Density-matrix bounds for HPCl⁻ as the P–Cl bond stretches, (8e, 6o)

The model geometry is Cs, with these bond lengths in Å: P–Cl 2.21; P–H 1.45. Angle: H–P–Cl 93°. From there P–Cl is set to r = 1.9, 2.21, 2.7, 3.2 and 3.8 Å, the pieces moving rigidly. At each point H is the Coulomb Hamiltonian of 8 electrons in the 6 natural orbitals of a ¹A′ CASSCF/cc-pVDZ solution, with 13 inner orbitals (10 a′, 3 a″) kept full. This finite model is defined by its integrals in double precision, and its lower bounds say nothing about the continuum.

Orbitals at 2.21 Å (Cs labels; main atomic weights):
1 (a″): P 3pπ
2 (a′): σ(P–Cl); P 3s 52%, Cl 3p 36%
3 (a′): mixed; Cl 3p 33%, P 3p 23%, H 1s 22%
4 (a′): σ(P–H); P 3p 55%, H 1s 26%
5 (a′): σ*(P–Cl, P–H); P 3p 69%, Cl 3p 13%
6 (a′): σ*(P–H); P 3p 45%, H 1s 33%

E(r) is H's lowest singlet eigenvalue, in millihartree (mEh) from −800.826 hartree. The correlation energy will mean its depth below the restricted Hartree–Fock solution of H that is reached from Φ, the closed-shell determinant of these orbitals with most weight in that state. How do the lower bounds hold up along this path, and do MP2 or coupled cluster fall below them?

Energy bounds are rounded outwards (lower ones down, upper ones up), and MP2, CCSD and CCSD(T) energies towards E. The bounds' gaps, and the percentages that follow, come from the printed numbers.

⟨H⟩ is linear in the one- and two-electron density matrices (the moments), so its minimum under conditions that every state obeys is a lower bound, here certified in interval arithmetic. The minimizing moments are called the optimum. With annihilators a, occupations n = a†a and their total N, ⟨B†B⟩ ≥ 0 for any linear combination B of monomials aa (D), a†a† (Q) or a†a (G). For aaa (T1) or a†aa (T2), the three-electron terms cancel in ⟨B†B + BB†⟩ ≥ 0. The moments are spin-invariant, and obey the sum rules ⟨X(N − 8)⟩ = ⟨XS_z⟩ = 0 for X = 1 or a†a.

Full CI gives the trial state Ψ (¹A′), which is numerically exact, so the gaps below are the lower bounds' own slack.
r | natural occupations | weight of Φ | correlation energy | E ≤
1.9 Å | 2.00 2.00 1.98 1.97 0.03 0.02 | 0.98 | 27.7 | 9.272
2.21 Å | 2.00 1.99 1.98 1.97 0.03 0.03 | 0.97 | 30.7 | −31.407
2.7 Å | 1.99 1.99 1.98 1.96 0.04 0.03 | 0.96 | 33.0 | −18.946
3.2 Å | 2.00 2.00 1.98 1.95 0.04 0.03 | 0.96 | 33.3 | 3.800
3.8 Å | 2.00 2.00 1.98 1.95 0.05 0.03 | 0.96 | 34.2 | 20.805

Lower bounds, with each gap as a share of the correlation energy:
r | DQ | DQG | DQG+T1 | DQG+T1+T2
1.9 Å | −4.48 (50%) | 8.202 (3.9%) | 8.715 (2.0%) | 9.268 (0.014%)
2.21 Å | −48.73 (56%) | −32.730 (4.3%) | −32.193 (2.6%) | −31.416 (0.029%)
2.7 Å | −38.04 (58%) | −20.395 (4.4%) | −19.663 (2.2%) | −18.959 (0.039%)
3.2 Å | −10.07 (42%) | 2.819 (2.9%) | 3.419 (1.1%) | 3.791 (0.027%)
3.8 Å | 9.35 (33%) | 20.072 (2.1%) | 20.607 (0.58%) | 20.798 (0.020%)
mean seconds | 0.03 | 0.06 | 0.1 | 0.5

Next is the DQG optimum, uncertified. An eigenvalue is the least value of a condition's mean square over B with coefficients of norm 1 (– if above −10⁻⁵).
r | DQG gap | largest difference from Ψ's occupations | T1 eigenvalue | T2 eigenvalue | gap closed by T1
1.9 Å | 1.070 | 0.0019 | −0.0012 | −0.0026 | 48%
2.21 Å | 1.323 | 0.0031 | −0.0016 | −0.0035 | 41%
2.7 Å | 1.449 | 0.0044 | −0.0023 | −0.0043 | 51%
3.2 Å | 0.981 | 0.0035 | −0.0014 | −0.0029 | 61%
3.8 Å | 0.733 | 0.0031 | −0.0013 | −0.0022 | 73%

At 2.21 Å, Ψ has the leading weights |222200⟩ 0.971, |221111⟩ 0.0056, |222020⟩ 0.0049 (digits are occupations of that point's natural orbitals, in order). The DQG optimum violates T2, for example on orbitals 3 [mixed], 4 [σ(P–H)], 5 [σ*(P–Cl, P–H)] and 6 [σ*(P–H)]. Take B₁ = a†₆↓a₅↑a₄↑, B₂ = a†₅↓a₆↑a₃↑ and B₃ = a†₆↓a₆↑a₄↑, with {B₁†, B₂} = 0 (braces are anticommutators).
rounded mean of | Ψ | DQG
{B₁†, B₁} = n₄↑n₅↑(1−n₆↓) + (1−n₄↑)(1−n₅↑)n₆↓ = n₆↓ + n₄↑n₅↑ − n₄↑n₆↓ − n₅↑n₆↓ | 0.01168 | 0.01105
{B₂†, B₂} = n₃↑(1−n₅↓)n₆↑ + (1−n₃↑)n₅↓(1−n₆↑) | 0.01079 | 0.01012
{B₃†, B₃} = n₄↑n₆↑(1−n₆↓) + (1−n₄↑)(1−n₆↑)n₆↓ | 0.00344 | 0.00202
{B₁†, B₃} = [n₄↑(1−n₆↓) − (1−n₄↑)n₆↓]a†₅↑a₆↑ = (n₄↑ − n₆↓)a†₅↑a₆↑ | 0.00421 | 0.00352
{B₂†, B₃} = −[n₆↑ + (1−n₆↑)]a†₃↑a†₆↓a₅↓a₄↑ = −a†₃↑a†₆↓a₅↓a₄↑ | 0.00390 | 0.00386
For B = B₁ + B₂ − 3B₃, the last column gives ⟨B†B + BB†⟩ = 0.01105 + 0.01012 + 9×0.00202 − 6×0.00352 − 6×0.00386 = −0.00493, against 0.00477 in Ψ. Alone, this 3×3 block gives E ≥ −32.694, closing 2.7% of the gap.

At 2.7 Å, where the DQG gap is largest in mEh, Ψ has the leading weights |222200⟩ 0.965, |222020⟩ 0.0085, |222002⟩ 0.0044. The DQG optimum violates T2, for example on orbitals 2 [σ(P–Cl)], 5 [σ*(P–Cl)] and 6 [σ*(P–H)]. Take B₁ = a†₂↑a₆↑a₅↑ and B₂ = a†₆↓a₆↑a₂↓.
rounded mean of | Ψ | DQG
{B₁†, B₁} = (1−n₂↑)n₅↑n₆↑ + n₂↑(1−n₅↑)(1−n₆↑) = n₂↑ − n₂↑n₅↑ − n₂↑n₆↑ + n₅↑n₆↑ | 0.9648 | 0.9663
{B₂†, B₂} = n₂↓n₆↑(1−n₆↓) + (1−n₂↓)(1−n₆↑)n₆↓ | 0.0006 | 0.0000
{B₁†, B₂} = [n₆↑ + (1−n₆↑)]a†₅↑a†₆↓a₂↓a₂↑ = a†₅↑a†₆↓a₂↓a₂↑ | −0.0102 | −0.0177
In the last column B₂ has a mean square of about zero, which by Cauchy–Schwarz leaves no room for such a cross term. For B = B₁ + 33B₂, ⟨B†B + BB†⟩ = 0.9663 + 1089×0.0000 − 66×0.0177 = −0.2019, against 0.9450 in Ψ. Alone, this 2×2 block gives E ≥ −20.346, closing 3.4% of the gap.

That optimum also violates T1, for example on orbitals 2 [σ(P–Cl)], 3, 4 [mixed] and 6 [σ*(P–H)]. Take B₁ = a₆↑a₃↓a₃↑, B₂ = a₆↑a₄↑a₂↓ and B₃ = a₆↑a₄↑a₃↓.
rounded mean of | Ψ | DQG
{B₁†, B₁} = n₃↑n₃↓n₆↑ + (1−n₃↑)(1−n₃↓)(1−n₆↑) = 1 − n₃↑ − n₃↓ − n₆↑ + n₃↑n₃↓ + n₃↑n₆↑ + n₃↓n₆↑ | 0.00764 | 0.00725
{B₂†, B₂} = n₂↓n₄↑n₆↑ + (1−n₂↓)(1−n₄↑)(1−n₆↑) | 0.00599 | 0.00491
{B₃†, B₃} = n₃↓n₄↑n₆↑ + (1−n₃↓)(1−n₄↑)(1−n₆↑) | 0.00526 | 0.00440
{B₁†, B₂} = [n₆↑ + (1−n₆↑)]a†₃↑a†₃↓a₄↑a₂↓ = a†₃↑a†₃↓a₄↑a₂↓ | 0.00053 | 0.00102
{B₁†, B₃} = −[n₃↓n₆↑ − (1−n₃↓)(1−n₆↑)]a†₃↑a₄↑ = (1 − n₃↓ − n₆↑)a†₃↑a₄↑ | −0.00530 | −0.00549
{B₂†, B₃} = [n₄↑n₆↑ − (1−n₄↑)(1−n₆↑)]a†₂↓a₃↓ = −(1 − n₄↑ − n₆↑)a†₂↓a₃↓ | 0.00039 | 0.00099
For B = 2B₁ − B₂ + 3B₃, the last column gives ⟨B†B + BB†⟩ = 4×0.00725 + 0.00491 + 9×0.00440 − 4×0.00102 − 12×0.00549 − 6×0.00099 = −0.00239, against 0.01583 in Ψ. Alone, this 3×3 block gives E ≥ −20.387, closing 0.6% of the gap.

At 3.8 Å, Ψ has the leading weights |222200⟩ 0.963, |222020⟩ 0.018, |220202⟩ 0.0047. The DQG optimum violates T2, for example on orbitals 3 [σ(P–H)], 4 [on P] and 6 [σ*(P–H)]. Take B₁ = a†₆↓a₄↑a₃↑, B₂ = a†₃↓a₆↑a₄↑ and B₃ = a†₄↓a₆↑a₃↑.
rounded mean of | Ψ | DQG
{B₁†, B₁} = n₃↑n₄↑(1−n₆↓) + (1−n₃↑)(1−n₄↑)n₆↓ = n₆↓ + n₃↑n₄↑ − n₃↑n₆↓ − n₄↑n₆↓ | 0.9655 | 0.9665
{B₂†, B₂} = (1−n₃↓)n₄↑n₆↑ + n₃↓(1−n₄↑)(1−n₆↑) | 0.0226 | 0.0231
{B₃†, B₃} = n₃↑(1−n₄↓)n₆↑ + (1−n₃↑)n₄↓(1−n₆↑) | 0.0041 | 0.0040
{B₁†, B₂} = [n₄↑ + (1−n₄↑)]a†₃↑a†₃↓a₆↓a₆↑ = a†₃↑a†₃↓a₆↓a₆↑ | −0.0692 | −0.0733
{B₁†, B₃} = −[n₃↑ + (1−n₃↑)]a†₄↑a†₄↓a₆↓a₆↑ = −a†₄↑a†₄↓a₆↓a₆↑ | 0.0606 | 0.0629
{B₂†, B₃} = −[n₆↑ + (1−n₆↑)]a†₄↑a†₄↓a₃↓a₃↑ = −a†₄↑a†₄↓a₃↓a₃↑ | −0.0065 | −0.0077
For B = B₁ − 2B₂ − 15B₃, the last column gives ⟨B†B + BB†⟩ = 0.9665 + 4×0.0231 + 225×0.0040 + 4×0.0733 − 30×0.0629 − 60×0.0077 = −0.0969, against 0.0472 in Ψ. Alone, this 3×3 block, the better of two tried, gives E ≥ 20.101, closing 4.0% of the gap.

MP2, CCSD (iterated from the CISD amplitudes) and CCSD(T) are floating-point values for the same H, on the restricted Hartree–Fock solution that Φ relaxes to.
r | HOMO–LUMO gap (hartree) | MP2 | CCSD | CCSD(T)
1.9 Å | 0.56 | 18.8 | 9.304 | 9.282
2.21 Å | 0.47 | −21.2 | −31.352 | −31.394
2.7 Å | 0.39 | −7.9 | −18.845 | −18.928
3.2 Å | 0.42 | 16.0 | 3.882 | 3.827
3.8 Å | 0.42 | 34.1 | 20.868 | 20.839
All the values shown lie above the upper bounds, and so above E.

One point's lower bound and another's upper bound enclose E(3.8 Å) − E(2.21 Å), which the trial energies put at 52.212.
conditions | at least | at most | width over that
DQG | 20.072 − (−31.407) = 51.479 | 20.805 − (−32.730) = 53.535 | 3.9%
DQG+T1 | 20.607 − (−31.407) = 52.014 | 20.805 − (−32.193) = 52.998 | 1.9%
DQG+T1+T2 | 20.798 − (−31.407) = 52.205 | 20.805 − (−31.416) = 52.221 | 0.031%
DQG proves that 2.21 Å is the lowest of these points in this orbital space, whereas DQ cannot rule out 2.7 Å.